The Hartree–Fock weight in 1,3-dithiolium, from energy moments

1,3-Dithiolium, C₃H₃S₂⁺, is the planar ring S–CH–S–CH–CH, numbered 1 to 5 in that order. The ring atoms lie on a circle in the yz plane, with z pointing from its centre to C2 and numbers increasing from +z towards +y, and outside bonds are radial. Its bonds, and their symmetric copies, are S1–C2 = 1.69, S3–C4 = 1.71, C4–C5 = 1.38 and C–H = 1.09 Å. Ĥ is the Coulomb Hamiltonian of 6 π electrons (46 more are frozen) in 5 orbitals: π₁² π₂² π₃² of Hartree–Fock (RHF) in cc-pVDZ, and the 2 virtual π combinations closest to the STO-3G space. Its rounded integrals define a finite-basis problem, not the continuum one. Energies are in mEh, with totals counted from E(RHF) = −910.114 Eh. The Fock levels are π₁ −767 (26% each on S1 and S3), π₂ −604 (45% each on S1 and S3), π₃ −581 (32% each on C4 and C5), π₄ −88 (52% on C2) and π₅ 37 (45% each on C4 and C5). Percentages are uncertified weights of orbitals on atoms and, below, of vectors in excitations i → a of the RHF determinant (only the largest are listed).

ψ is the lowest of 28 ¹A₁ states (in C₂v), with energy E₀. Bound w = |⟨Φ|ψ⟩|², for the RHF determinant Φ, from its Lanczos coefficients a_k (diagonal) and b_k, which encode its energy moments, and a sharp floor under the second level. Bounds are rounded outwards. Widths are taken from the printed bounds; other table entries, intermediate steps and diagnostics use unrounded values.

As exceptions, (V/D)², the share of the variance and the share of the slack come from the printed numbers.

The second ¹A₁ level (60% π₃ → π₄), rounded down, is β = 228. A verified Cholesky factorization of Ĥ − β plus a rank-one term proves that only ψ lies below it (this step needs the whole matrix, and is not timed below). So w is Φ's whole weight below 228. These are the heaviest excitations in ψ, each with the norm V and mean energy D of its part of ĤΦ, and the first-order weight (V/D)² (all uncertified):
excitation | coupling V | energy D | (V/D)² | weight in ψ
π₃² → π₅² | 90 | 782 | 0.013 | 0.013
π₃² → π₄² | 69 | 677 | 0.010 | 0.010
π₁ π₃ → π₅² | 66 | 1083 | 0.0037 | 0.0078
π₁ π₃ → π₄² | 50 | 848 | 0.0035 | 0.0077
π₂ π₃ → π₄ π₅ | 60 | 740 | 0.0066 | 0.0059

Their V² make up 72% of the variance, b₁² = 180.24². With a₁ = 0, Cantelli's inequality gives w ≥ 228²/(228² + 180.24²) ≈ 0.615. Next, a₂ = 745.86, so the Ritz values are 372.93 ∓ √(372.93² + 180.24²) = −41.27 and 787.13. As E₀ is below the first, averaging (Ĥ − 787.13)² in Φ gives w ≤ (180.24² + 787.13²)/828.40² ≈ 0.951 (Gauss). For the other side, the pivots of the Lanczos matrix minus β start from d₁ = −228, with d₂ = 745.86 − 228 + 180.24²/228 = 660.3. Closing the chain with a* = β + b₂²/d₂ = 228 + 253.85²/660.3 = 325.6 makes β an eigenvalue, with the levels −51.8, 228 and 895.3 (Gauss–Radau) and the lowest eigenvector (1, −0.2875, 0.1934). No spectrum with these moments has less weight below β (Chebyshev–Markov–Stieltjes), so w ≥ 1/(1 + 0.2875² + 0.1934²) ≈ 0.892.

Repeating this for 6 steps (0.4 ms to find a_k and b_k), the lowest levels also enclose E₀ (Lehmann, Ritz). The last column uses the uncertified w = 0.94093:
k | a_k | b_k | d_k | a* | E₀ ≥ | E₀ ≤ | w ≥ | w ≤ | width/(1 − w)
1 | 0 | 180 | −228 | 86 | −142.5 | 0 | 0.615 | 1 | 6.5
2 | 746 | 254 | 660 | 326 | −51.9 | −41.2 | 0.892 | 0.951 | 1.0
3 | 1358 | 385 | 1033 | 372 | −44.58 | −43.69 | 0.9364 | 0.9428 | 0.11
4 | 1042 | 410 | 670 | 478 | −44.11 | −43.96 | 0.9402 | 0.9415 | 0.022
5 | 1111 | 463 | 633 | 567 | −44.044 | −44.016 | 0.94079 | 0.94110 | 0.0052
6 | 1182 | 511 | 615 | 652 | −44.0331 | −44.0268 | 0.940917 | 0.941001 | 0.0014

At k = 3, 71% of the slack is in the lower bound, whose spectrum puts 0.011 at 228. The true second level has 0.00057, and the heaviest excited levels have 0.017 at 566 (26% π₃² → π₄²), 0.035 at 742 (26% π₂ π₃ → π₄ π₅) and 0.00081 at 1196 (20% π₂² → π₅²), uncertified. Lowering β to 92 or 10 would leave w ≥ 0.923 or 0.852. Knowing E₀ = −44.03 would give Eckart's w ≥ 228/272.03 ≈ 0.838, and Gordon's w ≤ 1/(1 + (44.03/180.24)²) ≈ 0.944, and then [0.9344, 0.9415] at k = 2, [0.94032, 0.94105] at k = 3 and [0.94084, 0.94097] at k = 4.